Three bosons on a ring with a barrier

Three bosons (ħ = m = 1) move in the continuum on a ring of circumference 12, with −6 ≤ x ≤ 6, in the potential v(x) = 2χ[−0.5, 0.5], where χ is 1 on its interval and 0 elsewhere. They have the Rydberg-dressed repulsion w(r) = 2/[1 + (r/2)⁶] along the chord r = (12/π)|sin(πΔx/12)|. E is the lowest level without flux. What does a flux Φ of half a quantum do?

Bounds, including those on w and one-particle levels, are rounded outwards (lower ones down, upper ones up). Gaps come from the printed numbers.

The lowest one-particle levels are:
Φ | orbital | free wavenumber | energy to first order in v | certified at least
0 | 1 | 0 | 0 + 0.167 | 0.032
0 | 2, 3 | ±(1/6)π | 0.137 + 0.167 ± 0.159 | 0.142, 0.291
0 | 4, 5 | ±(1/3)π | 0.548 + 0.167 ± 0.138 | 0.570, 0.799
½ | 1, 2 | ±(1/12)π | 0.034 + 0.167 ± 0.165 | 0.035, 0.129
Dropping w gives E ≥ 3 × 0.032 = 0.096, and w ≥ w(12/π) ≥ 0.040 for each of three pairs raises that to 0.216.

A preliminary trial state gives E ≤ 1.25. Bazley's inequality w ≥ P[P(w + c)⁻¹P]⁻¹P − c holds for any projection P and shift c > 0. If P keeps the orbital products with energy under the cutoff 1.25 + 3c, all others stay at or above 1.25, and a finite matrix gives the bound. Projected singly, the pairs in the orbitals (1,1,1), even or odd under exchange, would trade means for harmonic means:
pair | number | ⟨w⟩ | 1/⟨1/(w + 0.3)⟩ − 0.3
(1,1) even | 3 | 1.003 | 0.452
First order is about 0.096 + 3 × 1.003 ≈ 3.105. The cutoff 2.15 keeps 50 states and gives 1.192. The best trial state's main configurations in the first eight orbitals have these uncertified weights.
orbitals | energy | in that matrix's lowest state | in the best trial state
(1,1,3) | 2 × 0.032 + 0.291 = 0.355 | 0.1942 | 0.1997
(1,1,1) | 3 × 0.032 = 0.096 | 0.1680 | 0.1738
(1,2,2) | 0.032 + 2 × 0.142 = 0.316 | 0.1643 | 0.1715
(3,3,3) | 3 × 0.291 = 0.873 | 0.1209 | 0.1207
(2,3,4) | 0.142 + 0.291 + 0.570 = 1.003 | 0.1002 | 0.0924
(1,2,4) | 0.032 + 0.142 + 0.570 = 0.744 | 0.0662 | 0.0673
(2,2,5) | 2 × 0.142 + 0.799 = 1.083 | 0.0621 | 0.0528
all others | – | 0.1241 | 0.1218

Rayleigh–Ritz gives upper bounds, and gaps are relative to w's effect, 1.14.
c | cutoff | states | lower | upper | gap | time
0.3 | 2.15 | 50 | 1.192 | 1.274 | 7.2% | 30 ms
1 | 4.25 | 136 | 1.2344 | 1.2391 | 0.41% | 40 ms
3 | 10.25 | 502 | 1.23715 | 1.23741 | 0.023% | 0.11 s
7 | 22.25 | 1574 | 1.237296 | 1.237327 | 0.0027% | 1.3 s
At the fixed cutoff 10.25, c = 0.15 gives 1.23650, c = 1.5 gives 1.23702, c = 3 gives 1.23715 and c = 3.3 gives only the omitted states' 10.25 − 3 × 3.3 = 0.35. Altogether 1.237296 ≤ E ≤ 1.237327.

The same method encloses the other state.
state | bound without w | main orbitals and weight | lower | upper | minus E
lowest level at Φ = ½ | 0.105 | (1,2,2), 21% | 1.250769 | 1.250795 | [0.013442, 0.013499]
The flux raises the ground state by between 0.013442 and 0.013499.

Other repulsions give:
w | ground state at Φ = 0 | at Φ = ½ | shift
0.2/[1 + (r/2)⁶] | [0.33438, 0.33440] | [0.35220, 0.35222] | [0.01780, 0.01784]
0.5/[1 + (r/2)⁶] | [0.57292, 0.57296] | [0.59350, 0.59354] | [0.02054, 0.02062]
1/[1 + (r/2)⁶] | [0.85533, 0.85543] | [0.87362, 0.87371] | [0.01819, 0.01838]
3/[1 + (r/2)⁶] | [1.53393, 1.53427] | [1.54534, 1.54564] | [0.01107, 0.01171]